One electron on the bare nuclei of C₄H₇NO (SMILES CC(=O)C1CN1)

The 13 nuclei of C₄H₇NO are fixed by this idealized Z-matrix, in bohr and degrees:
C1
C2 C1 2.85
O3 C2 2.3 C1 123
C4 C2 2.8 C1 115 O3 180
C5 C4 2.85 C2 121 C1 145
N6 C5 2.75 C4 60 C2 100
H7 C1 2.05 C2 110 O3 −115
H8 C1 2.05 C2 110 O3 0
H9 C1 2.05 C2 110 O3 120
H10 C4 2.05 C2 117 C1 −10
H11 C5 2.05 C4 119 N6 −105
H12 C5 2.05 C4 118 N6 105
H13 N6 1.95 C4 109 C5 105
One nonrelativistic electron in ℝ³ has H = −½Δ − Σ Zᵢ/rᵢ in atomic units. We enclose the deepest levels of this ion, C₄H₇NO⁴⁵⁺.

Bounds are rounded outwards (lower ones down, upper ones up). Percentages come from the printed numbers.

Near a nucleus Z, the other 12 attract by Φ + U₁ + U₂ + …, where the multipole Uₗ has the angular mean square (Mₗrˡ)²/(2l+1), so M₁ is the field. Its 1s level should be near e = −Z²/2 − Φ. Distances are shown rounded, but all sums use them unrounded.
C1: Φ = 6/2.85 + 8/4.53 + 6/4.77 + 6/7.27 + 7/7.13 + 3×1/2.05 + 1/5.01 + 1/7.85 + 1/8.69 + 1/7.30 ≈ 8.978, so e ≈ −26.978. The fields, 0.74 from C2, 0.39 from O3, 0.26 from C4, 0.24 from H7 and 8 more, combine to M₁ = 1.37; M₂ = 0.272 and M₃ = 0.208.
C2: Φ = 6/2.85 + 8/2.3 + 6/2.8 + 6/4.92 + 7/4.68 + 3×1/4.04 + 1/4.15 + 1/5.32 + 1/6.67 + 1/4.62 ≈ 11.979, so e ≈ −29.979. The fields, 1.5 from O3, 0.77 from C4, 0.74 from C1, 0.32 from N6 and 8 more, combine to M₁ = 0.779; M₂ = 0.717 and M₃ = 0.396.
O3: Φ = 6/4.53 + 6/2.3 + 6/4.47 + 6/5.66 + 7/5.31 + 1/5.80 + 1/4.80 + 1/5.85 + 1/6.22 + 1/5.33 + 1/7.67 + 1/4.38 ≈ 8.913, so e ≈ −40.913. The fields, 1.1 from C2, 0.30 from C4, 0.29 from C1, 0.25 from N6 and 8 more, combine to M₁ = 2.01; M₂ = 0.569 and M₃ = 0.216.
C4: Φ = 6/4.77 + 6/2.8 + 8/4.47 + 6/2.85 + 7/2.80 + 1/5.33 + 1/6.51 + 1/5.26 + 1/2.05 + 1/4.24 + 1/4.22 + 1/3.90 ≈ 11.545, so e ≈ −29.545. The fields, 0.89 from N6, 0.77 from C2, 0.74 from C5, 0.40 from O3 and 8 more, combine to M₁ = 1.23; M₂ = 0.449 and M₃ = 0.246.
C5: Φ = 6/7.27 + 6/4.92 + 8/5.66 + 6/2.85 + 7/2.75 + 1/8.13 + 1/8.82 + 1/7.46 + 1/4.20 + 2×1/2.05 + 1/3.92 ≈ 9.947, so e ≈ −27.947. The fields, 0.93 from N6, 0.74 from C4, 0.25 from O3, 0.25 from C2 and 8 more, combine to M₁ = 1.75; M₂ = 0.387 and M₃ = 0.205.
N6: Φ = 6/7.13 + 6/4.68 + 8/5.31 + 6/2.80 + 6/2.75 + 1/7.44 + 1/8.62 + 1/7.97 + 1/4.13 + 1/4.09 + 1/4.08 + 1/1.95 ≈ 9.574, so e ≈ −34.074. The fields, 0.79 from C5, 0.76 from C4, 0.28 from O3, 0.27 from C2 and 8 more, combine to M₁ = 1.88; M₂ = 0.318 and M₃ = 0.162.

Cutting space into disjoint balls and their exterior, with Neumann conditions, lowers every level. For a nucleus alone in a ball of radius d, the slopes of hydrogen's regular s and p solutions at Zd give floors, in units of Z²: O (d = 0.9) has its first two levels above −0.501×64 and −0.167×64; N (d = 0.8) has its first two levels above −0.503×49 and −0.181×49; C (d = 0.9) has its first two levels above −0.504×36 and −0.183×36; H (d = 0.6) has no level under −2.557. In C2's ball the others attract by at most Σ Z/(distance − 0.9) ≈ 6/1.95 + 8/1.4 + 6/1.9 + 6/4.02 + 7/3.78 + 3×1/3.14 + 1/3.25 + 1/4.42 + 1/5.77 + 1/3.72, which rounds up to 17.3. The exterior's potential is harmonic, so it is lowest on some ball's surface. For each ball, here are that attraction, the floors under its first two levels, and the floor under the potential on its surface.
ball | others | first | second | surface
C1 | 12.2 | −30.4 | −18.8 | −18.9
C2 | 17.3 | −35.5 | −23.9 | −24.0
O3 | 12.0 | −44.1 | −22.7 | −20.9
C4 | 16.2 | −34.4 | −22.8 | −22.9
C5 | 13.8 | −32.0 | −20.4 | −20.5
N6 | 12.6 | −37.3 | −21.5 | −21.4
H13 (the worst H) | 14.4 | −17.0 | – | −16.1
So at most 6 levels lie under ρ = −24, set by C2's surface, and the ground energy is at least −44.1, against −1058 for the united atom.

With that count, Temple's lower bound lies about σ²/(−24 − e) under the energy of a trial function with variance σ². A plain 1s has σ² ≈ M₁²/Z² + 9M₂²/2Z⁴ + 45M₃²/Z⁶. The factor 1 + Σ Uₗ(1/(lZ²) + r/((l+1)Z)), over l ≤ L, cancels those multipoles and gains about 9M₁²/4Z⁴ + 15M₂²/2Z⁶ + 525M₃²/8Z⁸.
C1: σ² ≈ 1.37²/36 + 0.272²/288 + 0.208²/1037 ≈ 0.052, and with every remainder bounded it is at most 0.053, costing 0.053/2.98 = 0.018. Polarizing gains 0.0033 + 1.2×10⁻⁵ + 1.7×10⁻⁶, and leaves σ² ≤ 0.00064, 0.00017, 0.00012 for L = 1, 2, 3.
C2: σ² ≈ 0.779²/36 + 0.717²/288 + 0.396²/1037 ≈ 0.019, and with every remainder bounded it is at most 0.020, costing 0.020/5.98 = 0.0033. Polarizing gains 0.0011 + 8.3×10⁻⁵ + 6.1×10⁻⁶, and leaves σ² ≤ 0.0022, 0.00024, 4.3×10⁻⁵ for L = 1, 2, 3.
O3: σ² ≈ 2.01²/64 + 0.569²/910 + 0.216²/5825 ≈ 0.063, and with every remainder bounded it is at most 0.064, costing 0.064/16.9 = 0.0038. Polarizing gains 0.0022 + 9.3×10⁻⁶ + 1.8×10⁻⁷, and leaves σ² ≤ 0.00055, 5.2×10⁻⁵, 4.0×10⁻⁵ for L = 1, 2, 3.
C4: σ² ≈ 1.23²/36 + 0.449²/288 + 0.246²/1037 ≈ 0.043, and with every remainder bounded it is at most 0.044, costing 0.044/5.55 = 0.0079. Polarizing gains 0.0026 + 3.2×10⁻⁵ + 2.4×10⁻⁶, and leaves σ² ≤ 0.00086, 0.00015, 6.6×10⁻⁵ for L = 1, 2, 3.
C5: σ² ≈ 1.75²/36 + 0.387²/288 + 0.205²/1037 ≈ 0.086, and with every remainder bounded it is at most 0.087, costing 0.087/3.95 = 0.022. Polarizing gains 0.0053 + 2.4×10⁻⁵ + 1.6×10⁻⁶, and leaves σ² ≤ 0.0013, 0.00031, 0.00026 for L = 1, 2, 3.
N6: σ² ≈ 1.88²/49 + 0.318²/534 + 0.162²/2614 ≈ 0.072, and with every remainder bounded it is at most 0.073, costing 0.073/10.1 = 0.0072. Polarizing gains 0.0033 + 6.4×10⁻⁶ + 3.0×10⁻⁷, and leaves σ² ≤ 0.00042, 9.9×10⁻⁵, 8.6×10⁻⁵ for L = 1, 2, 3.

Lehmann's method treats the 6 functions together: if (H−λ)(H−ρ) is negative on the span of m of them, m levels lie between λ and ρ. Terms between sites are bounded by Cauchy–Schwarz. This and Ritz's upper bounds take 0.8 s of interval arithmetic. The table has each level's enclosure without polarization, its widths before rounding as L grows, and the best enclosure.
level | near | L=0 | widths at L=1, 2, 3 | best | width/Φ
1 | O3 | [−40.9166, −40.9127] | 3×10⁻⁵, 3×10⁻⁶, 2×10⁻⁶ | [−40.915015, −40.915011] | 4×10⁻⁵%
2 | N6 | [−34.0817, −34.0744] | 4×10⁻⁵, 9×10⁻⁶, 7×10⁻⁶ | [−34.077761, −34.077753] | 8×10⁻⁵%
3 | C2 | [−29.9822, −29.9789] | 0.0004, 4×10⁻⁵, 9×10⁻⁶ | [−29.980142, −29.980132] | 8×10⁻⁵%
4 | C4 | [−29.5530, −29.5451] | 0.0002, 3×10⁻⁵, 1×10⁻⁵ | [−29.54783, −29.54781] | 0.0002%
5 | C5 | [−27.970, −27.947] | 0.0003, 7×10⁻⁵, 6×10⁻⁵ | [−27.95284, −27.95277] | 0.0007%
6 | C1 | [−26.996, −26.977] | 0.0002, 5×10⁻⁵, 3×10⁻⁵ | [−26.98097, −26.98093] | 0.0004%

The C levels spread over at least 2.99, from C2 up to C1. To more digits C5's e is in [−27.9473848, −27.9473847], so level 5 lies between 0.00538 and 0.00546 below it. The balls' −44.1 was 7.8% too low.